Moment hierarchy for the transverse-field Ising ferromagnet on the rhombus-decorated trellis lattice, J = (−1, −1, −1), h = 2.5

Spins 1/2 with Pauli matrices X, Y, Z sit on the infinite trellis lattice with every bond replaced by two paths of two bonds. Its 2D cell has twelve sites (A1, A2, B1 to B4, C1 to C4, D1, D2), and B1(1,0) is B1 shifted by (1,0) cells. Each cell's 20 bonds form three symmetry classes:
class 1, J₁ = −1: A1–B1, A1–B1(1,0), A1–B2, A1–B2(−1,0), A2–B3, A2–B3(1,0), A2–B4, A2–B4(1,0) (making one-dimensional strands)
class 2, J₂ = −1: A1–C1, A1–C2, A1–C3, A1–C4(1,0), A2–C1(−1,0), A2–C2, A2–C3, A2–C4 (making one-dimensional strands)
class 3, J₃ = −1: A1–D1(0,1), A1–D2(0,1), A2–D1, A2–D2 (making squares)
H = Σ J ZᵢZⱼ − h Σ Xᵢ counts each bond once, with h = 2.5. Bound the ground-state energy per site, e.

Bounds and proved ranges are rounded outwards (lower ends down, upper ends up). Gaps and percentages come from the printed numbers.

Let z₁, z₂, z₃ be the means of ⟨ZZ⟩ over each class and x(A), x(B), x(C), x(D) those of ⟨X⟩ over each letter's sites. Then e = −(2/3)z₁ − (2/3)z₂ − (1/3)z₃ − (5/12)x(A) − (5/6)x(B) − (5/6)x(C) − (5/12)x(D). Squares give a first bound. Products are symmetrized, so that anticommuting strings cancel, and a string outside H is bounded by ±1.
Call A1 site 0 and B1, B2, B1(1,0), B2(−1,0), C1, C2, C3, C4(1,0), D1(0,1), D2(0,1) sites 1 to 10, with T₁ = Z₀Z₁+Z₀Z₂+Z₀Z₃+Z₀Z₄, T₂ = Z₀Z₅+Z₀Z₆+Z₀Z₇+Z₀Z₈, T₃ = Z₀Z₉+Z₀Z₁₀ and T₄ = X₀. For V = −1.2 + 0.07 T₁ + 0.07 T₂ + 0.07 T₃ + T₄,
  0 ≤ V² = 1.44 − 0.168 T₁ − 0.168 T₂ − 0.168 T₃ − 2.4 T₄ + 0.0049 T₁² + 0.0098 T₁T₂ + 0.0098 T₁T₃ + 0.14 T₁T₄ + 0.0049 T₂² + 0.0098 T₂T₃ + 0.14 T₂T₄ + 0.0049 T₃² + 0.14 T₃T₄ + T₄².
On average T₁ = 4z₁, T₂ = 4z₂, T₃ = 2z₃, T₄ = x(A), T₁² ≤ 16, T₁T₂ ≤ 16, T₁T₃ ≤ 8, T₁T₄ = 0, T₂² ≤ 16, T₂T₃ ≤ 8, T₂T₄ = 0, T₃² ≤ 4, T₃T₄ = 0 and T₄² = 1, so −0.672 z₁ − 0.672 z₂ − 0.336 z₃ − 2.4 x(A) ≥ −2.93.
Call B1 site 0 and A1, A1(−1,0) sites 1 to 2, with T₁ = Z₀Z₁+Z₀Z₂ and T₂ = X₀. For V = −1.2 + 0.33 T₁ + T₂,
  0 ≤ V² = 1.44 − 0.792 T₁ − 2.4 T₂ + 0.1089 T₁² + 0.66 T₁T₂ + T₂².
On average T₁ = 2z₁, T₂ = x(B), T₁² ≤ 4, T₁T₂ = 0 and T₂² = 1, so −1.584 z₁ − 2.4 x(B) ≥ −2.8756.
Call C1 site 0 and A1, A2(1,0) sites 1 to 2, with T₁ = Z₀Z₁+Z₀Z₂ and T₂ = X₀. For V = −1.2 + 0.33 T₁ + T₂,
  0 ≤ V² = 1.44 − 0.792 T₁ − 2.4 T₂ + 0.1089 T₁² + 0.66 T₁T₂ + T₂².
On average T₁ = 2z₂, T₂ = x(C), T₁² ≤ 4, T₁T₂ = 0 and T₂² = 1, so −1.584 z₂ − 2.4 x(C) ≥ −2.8756.
Call D1 site 0 and A2, A1(0,−1) sites 1 to 2, with T₁ = Z₀Z₁+Z₀Z₂ and T₂ = X₀. For V = −1.2 + 0.33 T₁ + T₂,
  0 ≤ V² = 1.44 − 0.792 T₁ − 2.4 T₂ + 0.1089 T₁² + 0.66 T₁T₂ + T₂².
On average T₁ = 2z₃, T₂ = x(D), T₁² ≤ 4, T₁T₂ = 0 and T₂² = 1, so −1.584 z₃ − 2.4 x(D) ≥ −2.8756.
Multiplying by 0.1736, 25/72, 25/72 and 0.1736 and adding gives e ≥ −3.0048 + R, with the remainder R = −0.000008 z₁ − 0.000008 z₂ − 0.00003 z₃ − 0.00003 x(A) − 0.00003 x(D) (rounded away from zero). Since z₁ ≤ 1, z₂ ≤ 1, z₃ ≤ 1, x(A) ≤ 1 and x(D) ≤ 1, R ≥ −0.00011. So e ≥ −3.0050.

Any state bounds e from above. These repeat a unit along the given cell vectors, perhaps with commuting or disjoint gates on top, so that interval arithmetic can evaluate them on the infinite lattice.
optimized unit | repeated by | e ≤
twelve unentangled spins | (1,0) (0,1) | −2.7500
twelve spins with 20 commuting gates exp(−iθSᶻSᶻ), one a bond, in local axes | (1,0) (0,1) | −2.7614
one 12-site cluster | (1,0) (0,1) | −2.7571
one 13-site and one 11-site cluster joined by four 4-site gates | (1,0) (1,−2) | −2.7613

The matrix ⟨P†Q⟩ over any list of operators is positive semidefinite in every state. A ground state averaged over symmetries keeps its energy, so entries can be equated under translations and 8 point operations, and many vanish or coincide by spin symmetries and time reversal. Optimizing over the remaining entries, or moments, is a semidefinite program, whose dual certificate is verified in interval arithmetic. Lists are centred on A1, B1, C1 and D1, with 1 included, and reach is the sum of an operator's sites' distances from the centre, in bonds. For example, with A1, B1, C1, D1(0,1) as sites 0 to 3, the matrix's real part includes
P \ Q | Z₀ | Z₁ | Z₂ | Z₃ | iY₀
Z₀ | 1 | z₁ | z₂ | z₃ | x(A)
Z₁ | z₁ | 1 | ⟨Z₁Z₂⟩ | ⟨Z₁Z₃⟩ | 0
Z₂ | z₂ | ⟨Z₁Z₂⟩ | 1 | ⟨Z₂Z₃⟩ | 0
Z₃ | z₃ | ⟨Z₁Z₃⟩ | ⟨Z₂Z₃⟩ | 1 | 0
iY₀ | x(A) | 0 | 0 | 0 | 1

rung | operators added (how many at each centre) | moments | e ≥ | relative gap to −2.7614 | seconds
1 | X, Y, Z to reach 1 (33+9+9+9); H's own bond strings to reach 1 (10+2+2+2) | 93 | −2.8486 | 3.2% | <0.1
2 | X, Y, Z to reach 2 (48+60+60+60); H's own bond strings to reach 5 (60+36+36+36) | 654 | −2.8028 | 1.5% | 0.4
3 | other Pauli strings on bonds to reach 1 (80+16+16+16) | 1188 | −2.7809 | 0.71% | 1
4 | X, Y, Z to reach 5 (360+249+234+264) | 4035 | −2.7727 | 0.41% | 35

Starting from rung 3's −2.7809, each group of operators is either dropped or extended by one shell, and the extensions' gains were used to choose rung 4:
operators | e ≥ if dropped | next reach (how many) | moments | e ≥ if extended
X, Y, Z | −2.8111 | 3 (150+81+78+84) | 1977 | −2.7758
H's own bond strings | −2.7818 | 7 (88+90+80+100) | 1742 | −2.7809
other Pauli strings on bonds | −2.8028 | 3 (160+160+160+160) | 3037 | −2.7770
Dropping X, Y, Z costs most, 0.0302 or 155% of that rung's gap. Of the extensions that were run, that of X, Y, Z gains most, 0.0051 or 26% of that rung's gap.

Rung 4 raises the −3.0050 worked out above to −2.7727, with a separate certificate that isn't printed. So −2.7727 ≤ e ≤ −2.7614, which is 0.0114 to 0.0227 below the unentangled state's −2.7500. Quantum Monte Carlo on 864 sites at temperature 1/10 gives an uncertified −2.7635 ± 0.0006. Minimizing and maximizing a mean under rung 3 and e ≤ −2.7614 bounds it too.
symmetry-averaged mean | rung 4, uncertified | best trial state | proved range
z₁ | 0.509 | 0.523 | 0.322 to 0.660
z₂ | 0.510 | 0.523 | 0.323 to 0.661
z₃ | 0.508 | 0.523 | not run
x(A) | 0.482 | 0.443 | not run
x(B) | 0.827 | 0.818 | not run
x(C) | 0.827 | 0.818 | not run
x(D) | 0.827 | 0.818 | 0.649 to 0.953
ZZ on A1–A2 (2 steps) | 0.735 | not run | 0.397 to 0.908
ZZ on A1–A1(1,0) (2 steps) | 0.733 | not run | 0.415 to 0.908
ZZ on A1–C4 (3 steps) | 0.473 | not run | 0.224 to 0.654
ZZ on A1–B3(1,0) (3 steps) | 0.474 | not run | not run
ZZ on A1–A2(1,1) (4 steps) | 0.714 | not run | not run

At other values of h, rung 3 and a state with commuting gates, its repeating unit and angles chosen afresh for each row, give these bounds, beside some of the rung's uncertified means:
h | e ≥ | e ≤ | relative gap | x(A) | x(B) | x(C) | x(D) | ZZ on A1–A2
1 | −1.8737 | −1.8728 | 0.048% | 0.12 | 0.45 | 0.45 | 0.45 | 0.98
1.5 | −2.1114 | −2.1078 | 0.17% | 0.22 | 0.61 | 0.61 | 0.61 | 0.95
2 | −2.4173 | −2.4079 | 0.39% | 0.35 | 0.74 | 0.74 | 0.74 | 0.87
3 | −3.1940 | −3.1629 | 0.98% | 0.69 | 0.91 | 0.91 | 0.91 | 0.49
3.5 | −3.6451 | −3.6189 | 0.72% | 0.82 | 0.95 | 0.95 | 0.95 | 0.28
4.5 | −4.6009 | −4.5925 | 0.18% | 0.92 | 0.98 | 0.98 | 0.98 | 0.10